15 free fermions in a polyomino of 15 squares

· · A · · ·
· B C D E ·
· F G H I J
K L M N O ·

A to O are unit squares. Spinless fermions fill the lowest 15 levels λₙ of the continuum −∇² in their union, which has hard walls. Bound each level and the total energy. How evenly do they spread?

Bounds are rounded outwards (lower ones down, upper ones up). Gaps and percentages come from the printed bounds.

With area 15, the Li–Yau bound on the sum is 2π×15²/15 ≥ 94.24. Cutting the region into rectangles, and freeing each side that isn't entirely wall, lowers every level. A rectangle's levels are π² times the sum of (half-waves/length)² along x and y:

piece | size | hard on | levels/π²
A | 1×1 | left, right, top | 1 + (1/2)² = 5/4; too high: 1 + (3/2)² = 13/4
BCDEFGHILMNO | 4×3 | bottom | 0 + (1/6)² = 1/36; (1/4)² + (1/6)² = 13/144; 0 + (1/2)² = 1/4; (1/2)² + (1/6)² = 5/18; (1/4)² + (1/2)² = 5/16; (1/2)² + (1/2)² = 1/2; (3/4)² + (1/6)² = 85/144; 0 + (5/6)² = 25/36; (1/4)² + (5/6)² = 109/144; (3/4)² + (1/2)² = 13/16; (1/2)² + (5/6)² = 17/18; 1 + (1/6)² = 37/36; 1 + (1/2)² = 5/4; too high: (3/4)² + (5/6)² = 181/144
J | 1×1 | right, bottom, top | (1/2)² + 1 = 5/4; too high: (3/2)² + 1 = 13/4
K | 1×1 | left, bottom, top | (1/2)² + 1 = 5/4; too high: (3/2)² + 1 = 13/4

Hard partitions raise every level:

piece | size | levels/π²
A, J, K | 1×1 | 1 + 1 = 2; too high: 1 + 2² = 5
BCDEFGHILMNO | 4×3 | (1/4)² + (1/3)² = 25/144; (1/2)² + (1/3)² = 13/36; (1/4)² + (2/3)² = 73/144; (3/4)² + (1/3)² = 97/144; (1/2)² + (2/3)² = 25/36; (3/4)² + (2/3)² = 145/144; (1/4)² + 1 = 17/16; 1 + (1/3)² = 10/9; (1/2)² + 1 = 5/4; 1 + (2/3)² = 13/9; (3/4)² + 1 = 25/16; (5/4)² + (1/3)² = 241/144; (1/4)² + (4/3)² = 265/144; 1 + 1 = 2; too high: (5/4)² + (2/3)² = 289/144

Crouzeix–Raviart levels μₙ on triangles of diameter at most h give 1/λₙ ≤ 1/μₙ + (0.1893h)² (Liu). This proves λ₁₇ ≥ 19.1, which lets the Lehmann–Goerisch method turn 16 piecewise polynomial Ritz functions into lower bounds. Level by level, there are four lower bounds and two upper ones:

n | ≥ cut | ≥ enclosing 6×4 box | ≥ Liu | ≥ Lehmann | ≤ Ritz | ≤ partitioned
1 | 0.27 | 0.89 | 1.61 | 1.62049 | 1.62051 | 1.72
2 | 0.89 | 1.71 | 3.31 | 3.34217 | 3.34219 | 3.57
3 | 2.46 | 2.74 | 4.66 | 4.70325 | 4.70328 | 5.01
4 | 2.74 | 3.08 | 6.05 | 6.11695 | 6.11698 | 6.65
5 | 3.08 | 3.56 | 6.54 | 6.60578 | 6.60580 | 6.86
6 | 4.93 | 4.93 | 8.92 | 9.04835 | 9.04840 | 9.94
7 | 5.82 | 5.00 | 9.46 | 9.59622 | 9.59629 | 10.49
8 | 6.85 | 5.82 | 9.79 | 9.90524 | 9.90528 | 10.97
9 | 7.47 | 6.64 | 11.37 | 11.51328 | 11.51335 | 12.34
10 | 8.01 | 6.85 | 12.62 | 12.81842 | 12.81852 | 14.26
11 | 9.32 | 7.47 | 13.15 | 13.33115 | 13.33128 | 15.43
12 | 10.14 | 8.01 | 13.59 | 13.78515 | 13.78528 | 16.52
13 | 12.33 | 9.32 | 15.11 | 15.34653 | 15.34677 | 18.17
14 | 12.33 | 9.93 | 15.83 | 16.09292 | 16.09317 | 19.74
15 | 12.33 | 10.14 | 17.01 | 17.26050 | 17.26124 | 19.74

Below, bracketing sums the cut and partitioned columns, and the finer Liu row and the last row sum theirs. The other rows are separate runs. Rows with a polynomial degree use Lehmann–Goerisch and Ritz, on meshes that are plain or graded towards the re-entrant corners. Liu's totals are compared with the last upper bound.

method | size | total ≥ | total ≤ | gap/upper | time
bracketing | 4 and 4 pieces | 98 | 172 | 43% | –
Liu, h = 0.50 | 340 edges | 127.0 | – | 16% | 40 ms
Liu, h = 0.13 | 5680 edges | 149.0 | – | 1.4% | 0.5 s
degree 2 | 101 functions | no bound, as Ritz value 16 is 20.54 | 159.2 | – | 7 ms
degree 3 | 241 functions | 146.0 | 151.9 | 3.9% | 30 ms
degree 3, graded | 751 functions | 149.3 | 151.4 | 1.4% | 60 ms
degree 5, graded | 3601 functions | 151.0864 | 151.0884 | 0.0013% | 0.3 s

A uniform gas would have 1.00 particles per unit area. The trial determinant has these densities, uncertified:

   ·    · 0.58    ·    ·    ·
   · 0.79 1.30 1.03 0.81    ·
   · 1.08 1.41 1.36 1.30 0.75
0.69 1.04 1.04 1.02 0.80    ·